⁷⁰Br in the f7/2–p3/2–p1/2–f5/2 shell model with a surface delta force

⁷⁰Br is modelled as 15 protons and 15 neutrons outside an inert ⁴⁰Ca core, in the finite basis of the orbits 0f7/2, 1p3/2, 1p1/2 and 0f5/2 at ε = 0, 2.1, 4 and 6.5 MeV. They interact only through the surface delta force −4πA δ(Ω₁₂), with all radial integrals set to 1 and A = 0.8 MeV for pairs of isospin 0 and 0.5 MeV for isospin 1. Bound the ground-state energy E, the lowest of 1.9×10⁷ levels.

Bounds are rounded outwards (lower ones down, upper ones up). Gaps come from the printed numbers, and each set of other percentages is rounded to sum to 100%, counting any unlisted rest.

Some diagonal elements of the interaction V, in MeV:
p1/2–p1/2, J = 0, 1: −0.50, −0.80
p1/2–f5/2, J = 2, 3: −0.64, −1.60 (T = 0) and −0.60, 0 (T = 1)
f5/2–f5/2, J = 0…5: −1.50, −1.30, −0.34, −0.73, −0.14, −1.14
Between J = 0 pairs in f7/2, p3/2, p1/2, f5/2, V ≈ [−2.00, −1.41, −1.00, −1.73; −1.41, −1.00, −0.71, −1.22; −1.00, −0.71, −0.50, −0.87; −1.73, −1.22, −0.87, −1.50].

Average over all determinants of protons (f7/2)⁸ (p3/2)⁴ (p1/2)² (f5/2)¹, neutrons (f7/2)⁸ (p3/2)⁴ (p1/2)² (f5/2)¹. Pair counts times means of the unrounded V, isospin 0 then 1, are 36·(−1.0667) + 84·(−0.2857) for f7/2–f7/2, 32·(−1.2000) + 96·(−0.2500) for f7/2–p3/2, 16·(−1.2000) + 48·(−0.2500) for f7/2–p1/2, 8·(−1.2000) + 24·(−0.2500) for f7/2–f5/2, 10·(−0.9600) + 18·(−0.3333) for p3/2–p3/2, 8·(−1.2000) + 24·(−0.2500) for p3/2–p1/2, 4·(−1.2000) + 12·(−0.2500) for p3/2–f5/2, 3·(−0.8000) + 3·(−0.5000) for p1/2–p1/2, 2·(−1.2000) + 6·(−0.2500) for p1/2–f5/2 and (7/12)·(−1.0286) + (5/12)·(−0.3000) for f5/2–f5/2. With Σε = 45.8, this centroid gives E ≤ −173.32.

H is the sum over 435 pairs of V + (ε₁ + ε₂)/29, whose lowest eigenvalues, with their (J, T), are at least −7.811 (1, 0), −5.209 (3, 0), −5.113 (2, 0) and −5.049 (1, 0). So E ≥ 435·(−7.811) ≥ −3397.79.

Minimizing ⟨H⟩ over two-body density matrices that obey necessary conditions gives a lower bound. Coupled to good angular momentum, the matrix has 195 entries. D, Q and G require ⟨O†O⟩ ≥ 0 for O = aa, a†a† and a†a, and T1 and T2 require ⟨O†O + OO†⟩ ≥ 0 for a†a†a† and a†a†a, in blocks labelled by the rank and isospin of O. Where a row's optimum clearly violates a block not yet imposed, one is named.
conditions | blocks, largest size | E ≥ | gap | violated eigenvalue | time
D | 14, 8 | −3397.55 | 53193% | G(0, 1): −21 | 70 ms
DQ | 28, 8 | −472.60 | 4847% | G(0, 1): −2.0 | 0.1 s
DG | 30, 13 | −204.20 | 410% | Q(2, 0): −0.25 | 0.2 s
DQG | 44, 13 | −200.61 | 351% | T2(5/2, 1/2): −0.14 | 0.3 s
+T1 | 63, 61 | −200.61 | 351% | T2(5/2, 1/2): −0.14 | 3 s
+T2 | 84, 183 | −192.81 | 222% | – | 40 s
From above, Hartree–Fock (2 s) gives −179.37. So −192.81 ≤ E ≤ −179.37 MeV, with the lower bound from the +T2 row, whose own certificate isn't printed. Gaps to that upper bound are shares of 6.05 MeV, the trial state's gain below the centroid, and include that state's own error.

In the trial state, the DQG certificate's squares make up its gap of 21.24 MeV (G 90%, Q 10%). Of its 16 G blocks, these matter most. Listed, from unrounded values, are the lowest eigenvalue at the DQ optimum, the MeV lost if the block is dropped, its squares' value in the trial state, and the main transitions in its leading square.
block | eigenvalue | loss | value | transitions
(0, 1) | −2.01 | 14 | 0.09 | 46% f7/2→f7/2, 30% f5/2→f5/2, 17% p3/2→p3/2
(2, 1) | −2.01 | 10 | 2.46 | 26% p3/2→f7/2, 14% f5/2→p1/2, 13% f5/2→f7/2
(1, 0) | −2.01 | 9.3 | 2.95 | 70% f7/2→f7/2, 18% f5/2→f5/2, 11% p3/2→p3/2
(1, 1) | −0.57 | 5.8 | 3.59 | 38% f5/2→f7/2, 18% f7/2→f7/2, 14% f7/2→f5/2
(3, 0) | −2.01 | 4.1 | 2.44 | 35% f7/2→f7/2, 24% p3/2→f7/2, 12% f5/2→f5/2
(3, 1) | −1.99 | 2.6 | 4.02 | 18% p1/2→f7/2, 15% p3/2→p3/2, 15% f7/2→f7/2
(2, 0) | −2.00 | 2.5 | 1.43 | 27% f5/2→f7/2, 20% p3/2→f7/2, 15% f7/2→p3/2
(4, 1) | −2.00 | 2.0 | 1.07 | 27% f5/2→p3/2, 24% f5/2→f7/2, 23% p1/2→f7/2

The orbits' occupations (uncertified), and the number of pairs in the fullest J = 0 isotriplet, with I the total spin:
optimum | f7/2 | p3/2 | p1/2 | f5/2 | pairs | ⟨I²⟩
DQ | 12.20 | 6.04 | 2.98 | 8.78 | 1.57 | −679.4
DQG | 13.00 | 6.02 | 2.95 | 8.02 | 3.06 | 0.2
+T1 | 13.00 | 6.02 | 2.95 | 8.02 | 3.06 | 0.2
+T2 | 14.15 | 6.35 | 3.05 | 6.45 | 2.94 | 3.3
Hartree–Fock | 14.53 | 5.99 | 3.04 | 6.44 | 2.53 | 39.4

With ⟨H⟩ ≤ −179.37 added, the last rung proves that the lowest state has, on average, 10.84 to 16.00 nucleons in f7/2, 2.84 to 8.00 in p3/2, 0.17 to 4.00 in p1/2 and 2.19 to 10.45 in f5/2.